Lowest level of a polyomino of 15 squares with free and repulsive walls

A · · · · ·
B C D · · ·
E F G H · ·
I J K L M N
O · · · · ·

In the union of these 15 unit squares, a particle has the energy ∫|∇ψ|² + ∮αψ², so that ∂ψ/∂n + αψ = 0 on the boundary. Here α = 1 along the right of H, the top of H and the top of MN; and α = 0 (free, or Neumann) on every other wall. Bound the lowest eigenvalue λ, in the continuum. Then bound the probabilities of some well-occupied squares.

Bounds, including those on probabilities, are rounded outwards (lower ones down, upper ones up). Gaps and the probabilities' ranges come from the printed bounds.

A constant ψ gives λ ≤ (1×4)/15 = 4/15. Along a straight run of squares, the energy per unit probability is at least the lowest level of an interval with the same length and end coefficients.

direction | runs | length | α at the ends | level ≥
along x | A, O | 1 | 0, 0 | 0
along x | BCD | 3 | 0, 0 | 0
along x | EFGH | 4 | 0, 1 | 0.0999
along x | IJKLMN | 6 | 0, 0 | 0
along y | ABEIO | 5 | 0, 0 | 0
along y | CFJ, DGK | 3 | 0, 0 | 0
along y | HL | 2 | 0, 1 | 0.2899
along y | M, N | 1 | 0, 1 | 0.7401

No square's two runs are cheaper than A's, so slicing gives only λ ≥ 0.

From above, try a piecewise bilinear ψ with these corner values:

18 18  ·  ·  ·  ·  ·
18 17 14 13  ·  ·  ·
17 16 14  9  2  ·  ·
17 16 13  9  5  2  1
17 17 13  9  6  3  2
18 18  ·  ·  ·  ·  ·

Summed over A to O, ∫|∇ψ|² = (4 + 12 + 40 + 94 + 6 + 40 + 124 + 204 + 4 + 76 + 96 + 76 + 60 + 12 + 6)/6 = 427/3 and ∫ψ² = (11344 + 10410 + 8392 + 5668 + 9804 + 7852 + 4618 + 1506 + 10102 + 7870 + 4404 + 1930 + 606 + 150 + 11028)/36 = 23921/9. The integral of ψ² is 188/3 where α = 1. So λ ≤ 1845/23921 ≤ 0.07713.

Hersch's method gives each shared edge its own number p, and adds p∫ψ² over that edge to the energy on one side and −p∫ψ² on the other, which changes nothing in total. Each square then separates into intervals with these Robin coefficients at their ends (α at walls), and λ is at least the lowest square's level. The table gives each interval's two coefficients and its ground state, with rounded constants and coordinates measured within the square, and adds up the exact levels, each rounded down.

square | x ends: ground state | y ends: ground state | level ≥
A | (0, 0): 1 | (0.067, 0): cos(0.256(1−y)) | 0.0655
B | (0, 0.111): cos(0.327x) | (0.029, −0.067): cosh(0.201y + 0.15) | 0.1070 − 0.0405 = 0.0665
C | (−0.111, 0.154): cos(0.160x + 0.61) | (0.041, 0): cos(0.201(1−y)) | 0.0255 + 0.0404 = 0.0659
D | (−0.154, 0): cosh(0.403(1−x)) | (0.247, 0): cos(0.477(1−y)) | −0.1623 + 0.2279 = 0.0656
E | (0, 0.102): cos(0.314x) | (−0.003, −0.029): cosh(0.180y − 0.017) | 0.0986 − 0.0323 = 0.0663
F | (−0.102, 0.21): cos(0.289x + 0.34) | (0.025, −0.041): cosh(0.131y + 0.19) | 0.0835 − 0.0172 = 0.0663
G | (−0.21, 0.794): cos(0.590x + 0.34) | (−0.014, −0.247): cosh(0.531y − 0.026) | 0.3479 − 0.2816 = 0.0663
H | (−0.794, 1): sinh(0.743(1−x) + 0.96) | (−0.094, 1): cos(0.786y + 0.12) | −0.5515 + 0.6173 = 0.0658
I | (0, 0.138): cos(0.363x) | (−0.067, 0.003): cosh(0.256(1−y) + 0.012) | 0.1318 − 0.0656 = 0.0662
J | (−0.138, 0.271): cos(0.303x + 0.43) | (0, −0.025): cosh(0.159y) | 0.0915 − 0.0253 = 0.0662
K | (−0.271, 0.448): sin(0.229(1−x) + 0.47) | (0, 0.014): cos(0.118y) | 0.0524 + 0.0139 = 0.0663
L | (−0.448, 0.762): sinh(0.157(1−x) + 0.21) | (0, 0.094): cos(0.302y) | −0.0248 + 0.0911 = 0.0663
M | (−0.762, 0.555): cosh(0.821(1−x) + 0.82) | (0, 1): cos(0.860y) | −0.6745 + 0.7401 = 0.0656
N | (−0.555, 0): cosh(0.821(1−x)) | (0, 1): cos(0.860y) | −0.6746 + 0.7401 = 0.0655
O | (0, 0): 1 | (0, 0.067): cos(0.256y) | 0.0655

Hence λ ≥ 0.0655, set by A, N and O. Subdividing tightens this. Each row below uses the optimal p on its grid for the lower bound, and Rayleigh–Ritz with piecewise biquadratic functions for the upper one. Graded parts grow as 1:3:5:… from both ends.

parts per side | numbers p | functions | lower | upper | gap/upper | time
1 | 19 | 83 | 0.0660 | 0.0713 | 7.4% | 9 ms
2 equal | 98 | 285 | 0.0682 | 0.0706 | 3.4% | 20 ms
4 graded | 436 | 1049 | 0.06956 | 0.07020 | 0.91% | 50 ms
8 graded | 1832 | 4017 | 0.06996 | 0.07013 | 0.24% | 0.2 s
16 graded | 7504 | 15713 | 0.070075 | 0.070119 | 0.063% | 0.8 s

Add a potential ±v where the ground state has probability P. As a trial state it gives λ(±v) ≤ λ ± vP, so with λ ≤ 0.070119, Hersch's lower bounds on λ(+v) and λ(−v) confine P.

place | v | λ(+v) ≥ | λ(−v) ≥ | proved range of P | best trial state
A | 0.02 | 0.072379 | 0.067612 | 11.3% to 12.6% | 11.9%
O | 0.02 | 0.072263 | 0.067731 | 10.7% to 12.0% | 11.3%
B | 0.05 | 0.075354 | 0.064540 | 10.4% to 11.2% | 10.8%
I | 0.05 | 0.075134 | 0.064762 | 10.0% to 10.8% | 10.4%